Proving Temple's hypothesis for ¹Σ⁺, ³Σ⁺ and ³Π in BeLiHe⁷⁺ (line with spacings R and 2R, R = 0.8 bohr)

Two electrons move in the continuum around fixed nuclei: Li, He and Be lie on a line in that order, with spacings R and 2R, where R = 0.8. In atomic units Ĥ = h₁ + h₂ + 1/r₁₂, with h = −∇²/2 − 3/r_Li − 2/r_He − 4/r_Be. Energies omit the nuclear repulsion, 6/0.8 + 8/1.6 + 12/2.4 = 17.5. The point group is C∞v, of whose rotations about the z axis only multiples of 45° are used to sort the states. In each of the sectors ¹Σ⁺ (totally symmetric), ³Σ⁺ and ³Π (transforming like x), the levels are E₀ ≤ E₁ ≤ …, with each multiplet counted once. How much repulsion must a bound on E₁ keep for Temple's inequality to bound E₀?

Bounds are rounded outwards (lower ones and ρ down, upper ones up). Gaps and widths come from the printed numbers, and the gaps are rounded up.

For a normalized ψ of K symmetrized correlated Gaussians, λ = ⟨Ĥ⟩ is an upper bound and r = (Ĥ − λ)ψ is the residual. If λ < ρ ≤ E₁, then (Ĥ − E₀)(Ĥ − ρ) ≥ 0, which gives Temple's E₀ ≥ λ − ‖r‖²/(ρ − λ). Even with half its kinetic energy, h is certified to stay above −23. So with T the electrons' kinetic energy and any s > 0, Ĥ + c ≥ (T + s)/2 for c = 46 + s/2. Dividing the product by Ĥ + c discounts the residual's short wavelengths, and gives the weighted bound E₀ ≥ λ − μ(ρ + c)/(ρ − λ) for a certified μ ≥ 2⟨r|(T + s)⁻¹|r⟩. Both norms are rounded up far enough to cover the rounding of λ.

The states of h below −2.55 are counted by the eigenvalues above 1 of its Birman–Schwinger kernel. Expanding that in 1518 Sturmians, with a bound on the rest, shows that eigenvalue number 18 is at most 0.967, so there are only 17: 7×σ + 4×π + δ. Gaussian orbitals |i⟩ approximate those, and 5×σ + 3×π more, marked °, allow for correlation. Bounds on their residuals prove h ≥ Σ eᵢ|i⟩⟨i| − 2.55(1 − P), where P projects on all 28. These are the main ones used below, with their radius about the centre of charge, their mean inverse distance from each kind of centre (which shows where they sit) and their e:

orbital | √⟨r²⟩ | ⟨1/r_Li⟩ | ⟨1/r_He⟩ | ⟨1/r_Be⟩ | e
1σ | 1.21 | 0.42 | 0.64 | 3.97 | −10.522
2σ | 1.14 | 2.63 | 1.76 | 0.49 | −9.081
3σ | 1.02 | 1.58 | 1.80 | 0.72 | −6.451
1π | 1.34 | 0.75 | 0.93 | 0.72 | −4.757
4σ | 1.4 | 0.81 | 1.18 | 0.94 | −4.302
2π | 1.6 | 0.71 | 0.73 | 0.85 | −4.077
5σ | 2.0 | 0.42 | 0.52 | 1.04 | −3.874
6σ | 1.9 | 0.89 | 0.68 | 0.63 | −3.543
7σ | 2.3 | 0.71 | 0.66 | 0.49 | −2.998
3π | 2.0 | 0.65 | 0.65 | 0.60 | −2.864
4π | 2.5 | 0.47 | 0.53 | 0.47 | −2.654
5π° | 1.7 | 0.92 | 0.83 | 1.01 | −1.995
10σ° | 1.8 | 1.61 | 0.75 | 1.95 | −1.334
7π° | 1.8 | 0.83 | 0.83 | 1.15 | −0.883

Without repulsion a configuration has its bare energy, the sum of its e. A state with an electron outside P is only known to lie above −10.522 − 2.55 = −13.072, a ceiling on every bound from these orbitals. Bazley's projection restores part of the repulsion: by Cauchy–Schwarz, 1/r₁₂ is at least the operator that is (Q r₁₂ Q)⁻¹ on a set Q of configurations and 0 elsewhere, so that replacement lowers every level. A bound is set either by an eigenvalue of the matrix inside Q or by something left outside. Q starts from the lowest two configurations. Each later step adds the lowest one outside if that holds the bound down, and otherwise the one that gains most at that step. The first few give a certificate: with their bare energies D on a diagonal and a rounded matrix M ≥ Q r₁₂ Q, completing squares in D + M⁻¹ − x leaves as many negative ones as there are eigenvalues below x. That is done with the exact M⁻¹ and shown rounded, without terms under 0.0005, and rounding M and x can leave it a little below the table's row for the same configurations. The conclusions use each table's last row, and not these short certificates. Each table also shows how far below λ the two bounds on E₀ fall with that ρ, rounded up.

¹Σ⁺ has 12·13/2 (σ⊗σ) + 7·8/2 (π⊗π) + 1·2/2 (δ⊗δ) = 107 configurations. With K = 256 (37 s), λ = −19.13800, ‖r‖² = 1.15, s = 10, c = 51 and μ = 1.03×10⁻⁵.

added to Q | its bare energy | ρ set by | ρ | ρ − λ | Temple gap | weighted gap
nothing |  | 1σ 2σ | −19.603 | −0.46500 | no bound | no bound
(1σ)² | −10.522 − 10.522 = −21.044 | Q's matrix | −19.243 | −0.10500 | no bound | no bound
1σ 2σ | −10.522 − 9.081 = −19.603 | Q's matrix | −19.105 | 0.03300 | 34.9 | 0.00996
1σ 3σ | −10.522 − 6.451 = −16.973 | Q's matrix | −19.078 | 0.06000 | 19.2 | 0.00548
1σ 10σ° | −10.522 − 1.334 = −11.856 | Q's matrix | −19.072 | 0.06600 | 17.5 | 0.00499
1σ 6σ | −10.522 − 3.543 = −14.065 | Q's matrix | −19.064 | 0.07400 | 15.6 | 0.00445
1σ 4σ | −10.522 − 4.302 = −14.824 | Q's matrix | −19.051 | 0.08700 | 13.3 | 0.00379
all 107 |  | Q's matrix | −18.905 | 0.23300 | 4.94 | 0.00142

In this order it takes two configurations to lift ρ above λ. For the first three, with x = −19.08:

rows of M | rows of M⁻¹, to four decimals | diagonal of D + M⁻¹ − x
0.556  −0.080  −0.082 | 1.8261  0.0851  0.1038 | −0.1379
−0.080  2.171  −0.372 | 0.0851  0.4820  0.1066 | −0.0410
−0.082  −0.372  1.747 | 0.1038  0.1066  0.6000 | 2.7070

The quadratic form is about 2.707(v₃ + 0.038v₁ + 0.039v₂)² − 0.142(v₁ − 0.571v₂)² + 0.0011v₂². Outside Q nothing is below (2σ)² at −18.162, so E₁ ≥ −19.08, against the table's −19.078.

³Σ⁺ has 12·11/2 (σ⊗σ) + 7·6/2 (π⊗π) = 87 configurations. With K = 256 (36 s), λ = −19.1171216, ‖r‖² = 0.919, s = 10, c = 51 and μ = 6.30×10⁻⁶.

added to Q | its bare energy | ρ set by | ρ | ρ − λ | Temple gap | weighted gap
nothing |  | 1σ 3σ | −16.973 | 2.1441216 | 0.429 | 0.0001000
1σ 2σ | −10.522 − 9.081 = −19.603 | 1σ 3σ | −16.973 | 2.1441216 | 0.429 | 0.0001000
1σ 3σ | −10.522 − 6.451 = −16.973 | Q's matrix | −16.387 | 2.7301216 | 0.337 | 0.0000799
1σ 4σ | −10.522 − 4.302 = −14.824 | Q's matrix | −16.371 | 2.7461216 | 0.335 | 0.0000795
1σ 5σ | −10.522 − 3.874 = −14.396 | Q's matrix | −16.365 | 2.7521216 | 0.334 | 0.0000793
1σ 7σ | −10.522 − 2.998 = −13.520 | Q's matrix | −16.361 | 2.7561216 | 0.334 | 0.0000792
1σ 6σ | −10.522 − 3.543 = −14.065 | Q's matrix | −16.357 | 2.7601216 | 0.333 | 0.0000791
all 87 |  | Q's matrix | −16.334 | 2.7831216 | 0.331 | 0.0000785

Dropping the repulsion already gives ρ > λ. For the first three, with x = −16.372:

rows of M | rows of M⁻¹, to four decimals | diagonal of D + M⁻¹ − x
2.180  −0.357  0.124 | 0.4747  0.0924  −0.0157 | −2.7563
−0.357  1.775  −0.350 | 0.0924  0.6054  0.1188 | 0.0044
0.124  −0.350  1.687 | −0.0157  0.1188  0.6186 | 2.1666

The quadratic form is about −2.756(v₁ − 0.034v₂ + 0.006v₃)² + 2.167(v₃ + 0.055v₂)² + 0.0010v₂². Outside Q nothing is below 2σ 3σ at −15.532, so E₁ ≥ −16.372, against the table's −16.371.

³Π has 12·7 (σ⊗π) + 7·1 (π⊗δ) = 91 configurations. With K = 256 (62 s), λ = −14.66606, ‖r‖² = 1.52, s = 10, c = 51 and μ = 3.32×10⁻⁵. This ψ also reaches ³Φ, which Bazley's bound puts above −13.072.

added to Q | its bare energy | ρ set by | ρ | ρ − λ | Temple gap | weighted gap
nothing |  | 1σ 2π | −14.599 | 0.06706 | 22.7 | 0.01803
1σ 1π | −10.522 − 4.757 = −15.279 | 1σ 2π | −14.599 | 0.06706 | 22.7 | 0.01803
1σ 2π | −10.522 − 4.077 = −14.599 | Q's matrix | −13.922 | 0.74406 | 2.05 | 0.00166
1σ 5π° | −10.522 − 1.995 = −12.517 | Q's matrix | −13.906 | 0.76006 | 2.00 | 0.00163
1σ 3π | −10.522 − 2.864 = −13.386 | Q's matrix | −13.892 | 0.77406 | 1.97 | 0.00160
1σ 7π° | −10.522 − 0.883 = −11.405 | Q's matrix | −13.883 | 0.78306 | 1.95 | 0.00158
1σ 4π | −10.522 − 2.654 = −13.176 | Q's matrix | −13.873 | 0.79306 | 1.92 | 0.00156
all 91 |  | Q's matrix | −13.848 | 0.81806 | 1.86 | 0.00151

Dropping the repulsion already gives ρ > λ. For the first three, with x = −13.907:

rows of M | rows of M⁻¹, to four decimals | diagonal of D + M⁻¹ − x
1.751  −0.497  −0.044 | 0.6256  0.1879  0.0441 | −0.7464
−0.497  1.722  −0.289 | 0.1879  0.6528  0.1060 | −0.0392
−0.044  −0.289  1.857 | 0.0441  0.1060  0.5560 | 1.9460

The quadratic form is about 1.946(v₃ + 0.023v₁ + 0.054v₂)² − 0.747(v₁ − 0.248v₂)² + 0.0010v₂². Outside Q nothing is below 2σ 1π at −13.838, so E₁ ≥ −13.907, against the table's −13.906.

Below, E₀ is enclosed by λ and the smallest gap. Separate Ritz calculations bound E₁ from above. The width of E₀'s enclosure is given relative to the ionization energy (the ion's ground energy, from a separate trial function, less this level's upper bound: −10.519 + 19.138 = 8.619 for ¹Σ⁺, −10.519 + 19.117 = 8.598 for ³Σ⁺, −10.519 + 14.666 = 4.147 for ³Π).

sector | leading configurations of E₀ → E₁ (uncertified) | E₀ | width | E₁ | E₁ − E₀
¹Σ⁺ | 1σ 2σ (93%) → (1σ)² (91%) | [−19.13942, −19.13800] | 0.016% | [−18.905, −18.691] | [0.233, 0.449]
³Σ⁺ | 1σ 2σ (over 99%) → 1σ 3σ (99%) | [−19.1172001, −19.1171216] | 0.00091% | [−16.334, −16.321] | [2.783, 2.797]
³Π | 1σ 1π (92%) → 1σ 2π (89%) | [−14.66757, −14.66606] | 0.036% | [−13.848, −13.812] | [0.818, 0.856]

The lowest triplet is ³Σ⁺, as the same methods give ³Π ≥ −14.66757, ³Δ ≥ −13.102 and at least −13.072 in every other sector.